Building the Kantorovich potential of three electrons on 6 sites of a honeycomb lattice

A finite lattice model has three electrons, at most one per site. Along two unit vectors at 60°, the sites are A (1,0), B (2,0), C (0,1), D (1,2), E (1,3), F (0,4):

   A B
  C
     D
      E
     F

The Coulomb pair energy 120/r is rounded to w = 120, 69, 60, 45, 40, 35, 33 at squared distances r² = 1, 3, 4, 7, 9, 12, 13. The mean occupations are ρ = A 0.4, B 0.9, C 0.2, D 0.4, E 0.9, F 0.2. A plan is a mixture of configurations (lists of occupied sites) with these means, and V is the least mean repulsion of any plan. No quantum state with these occupations has less.

The pair energies are
    B   C  D   E   F
A 120 120 60  40  33
B      69 69  45  35
C         69  45  40
D            120  69
E                120

Given any potential u on the sites, call a configuration's repulsion minus its sum of u its net energy. If c is the lowest of the 20 net energies, averaging gives V ≥ c + Σ u_i ρ_i. Start from the Hartree potential Σ_{j≠i} w_ij ρ_j, rounded: u = A 199, B 137, C 186, D 222, E 138, F 188. The lowest is ADF, with c = 162 − 199 − 222 − 188 = −447, so V ≥ −447 + 490.7 = 43.7.

If every lowest configuration has at most k electrons in a set S, but ρ(S) > k, raising u on S by δ gains δ(ρ(S) − k), until a fuller configuration ties. Each step scans many sets for an S with a large gain. It lists the configurations that are lowest, then one that ties with them soonest and its present net energy.
1. S = ABE has ρ = 2.2 but gets 1 from ADF. ABE has 3 there, at 205 − 199 − 137 − 138 = −269, so δ = 178/2 = 89. Now u = (288, 226, 186, 222, 227, 188), c = −536, V ≥ 150.5.
2. S = BCDEF has ρ = 2.6 but gets 2 from ABE, ADF. BCE has 3 there, at 159 − 226 − 186 − 227 = −480, so δ = 56. Now u = (288, 282, 242, 278, 283, 244), c = −648, V ≥ 184.1.
3. S = BDE has ρ = 2.2 but gets at most 2 from ABE, ADF, BCE. BDE has 3 there, at 234 − 282 − 278 − 283 = −609, so δ = 39. Now u = (288, 321, 242, 317, 322, 244), c = −726, V ≥ 191.9.
4. S = EF has ρ = 1.1 but gets 1 from ABE, BCE, BDE. BEF has 2 there, at 200 − 321 − 322 − 244 = −687, so δ = 39. Now u = (288, 321, 242, 317, 361, 283), c = −765, V ≥ 195.8.
5. S = ACDF has ρ = 1.2 but gets 1 from ABE, BCE, BDE, BEF. BDF has 2 there, at 173 − 321 − 317 − 283 = −748, so δ = 17. Now u = (305, 321, 259, 334, 361, 300), c = −782, V ≥ 199.2.
6. S = ACDEF has ρ = 2.1 but gets 2 from ABE, BCE, BDE, BDF, BEF. ADE has 3 there, at 220 − 305 − 334 − 361 = −780, so δ = 2. Now u = (307, 321, 261, 336, 363, 302), c = −786, V ≥ 199.4.

The lowest configurations can now be mixed into ρ, and such a plan attains the bound:
probability | configuration | repulsion | sum of u
0.3 | ABE | 120 + 40 + 45 = 205 | 991
0.2 | BCE | 69 + 45 + 45 = 159 | 945
0.2 | BDE | 69 + 45 + 120 = 234 | 1020
0.1 | ADE | 60 + 40 + 120 = 220 | 1006
0.1 | BDF | 69 + 35 + 69 = 173 | 959
0.1 | BEF | 45 + 35 + 120 = 200 | 986
Hence V = 0.3·205 + 0.2·159 + 0.2·234 + 0.1·220 + 0.1·173 + 0.1·200 = 199.4, which is 45.59 below the mean field, Σ_{i<j} w_ij ρ_i ρ_j = 244.99. Relative to that 45.59, the gap was 342% initially, 107% after step 1, 16% after step 3 and 0.44% after step 5.

An error in the potential leaves the bound valid, at this price:
change | a lowest configuration | change in c | change in Σ u_i ρ_i | loss
u_B + 5 | ABE | −5 | 4.5 | 0.5
u_B − 5 | ADE | 0 | −4.5 | 4.5
u_E + 5 | ABE | −5 | 4.5 | 0.5
u_E − 5 | BDF | 0 | −4.5 | 4.5
u_A + 5 | ABE | −5 | 2 | 3
u_A − 5 | BCE | 0 | −2 | 2
u_D + 5 | ADE | −5 | 2 | 3
u_D − 5 | ABE | 0 | −2 | 2